Frustrating spins 1 on a hexagonal bipyramid

All 8 sites have spin s = 1. H = Σ J Sᵢ·Sⱼ over 18 bonds:
J = 1 on 1–7, 1–8, 2–7, 2–8, 3–7, 3–8, 4–7, 4–8, 5–7, 5–8, 6–7, 6–8
J = −1 on 1–2, 1–6, 2–3, 5–6
J = x on 3–4, 4–5
As x rises from 0, bound the first point x* at which the ground state's total spin changes.

Bounds are rounded outwards (lower ones down, upper ones up), and the intercepts and slopes of the states' lines are rounded up. Percentages come from the printed bounds.

Write H = A + xB. For x ≤ 0, Lieb–Mattis applies to the sublattices {1…6} and {7,8}, of spins 6×1 = 6 and 2×1 = 2, so S = 4. Let E be the lowest energy with S = 4, and F that of the other 8 sectors. Certified diagonalization (<0.1 s) gives, at x = 0:
S | multiplets | energy ≥ | slope ⟨B⟩ ≤
0 | 91 | −9.210 | −0.829
1 | 232 | −11.619 | −1.595
2 | 280 | −14.001 | −2.399
3 | 238 | −16.001 | −0.399
4 | 154 | −18.001 | 2.001
5 | 76 | −13.001 | 2.001
6 | 28 | −7.001 | 2.001
7 | 7 | −0.001 | 2.001
The one sector left out has energy ≥ 7.999.

Split B into solvable pieces, with S(…) summing spins:
  S₄·S(3,5) ≥ −1×(2 + 1) = −3
So B ≥ −3. By Weyl, F ≥ −16.001 − 3x while E's state at x = 0 gives E ≤ −17.999 + 2.001x, so x* ≥ 1.998/5.001 ≥ 0.399.

E and F are concave, so they lie above their chords and below their states' lines ⟨A⟩ + x⟨B⟩. The spin holds while one of E's lines is under F's chords, and has changed once one of F's lines is under E's chords. A coarse scan first finds the spin changed at x = 1, so start there.
x = 1: E ≥ −16.001 with line −17.999 + 2.001x, and F ≥ −16.784 (S = 3) with line −15.858 − 0.924x.
  −17.999 + 2.001x minus F's chord is −1.998 at 0 and 0.786 at 1, so x* ≥ 1×1.998/2.784 ≥ 0.717.
  −15.858 − 0.924x minus E's chord is 2.143 at 0 and −0.781 at 1, so x* ≤ 1×2.143/2.924 ≤ 0.733.
x = 0.725: E ≥ −16.5501 with line −17.9999 + 2.0001x, and F ≥ −16.5334 (S = 3) with line −15.8896 − 0.8878x.
  [0, 0.725] is safe: at worst, at 0.725, −16.549 < −16.534.
  −17.9999 + 2.0001x minus F's chord is −0.0164275 at 0.725 and 0.7842 at 1, so x* ≥ 0.725 + 0.275×0.0164275/0.8006275 ≥ 0.7306.
  −15.8896 − 0.8878x minus E's chord is 0.016845 at 0.725 and −0.7764 at 1, so x* ≤ 0.725 + 0.275×0.016845/0.793245 ≤ 0.7309.

So 0.7306 ≤ x* ≤ 0.7309. The width is 0.041% of the lower end, and Weyl's bound reached 55% of that end. To first order in x, S = 3 would cross at (−16.001 + 18.001)/(2.001 + 0.399) ≈ 0.833. Classical spins start to cant near 0.731. Further diagonalization finds a ground state with S = 3 at x = 0.733 and 1; S = 2 at x = 1.5, 2, 3, 5 and 10.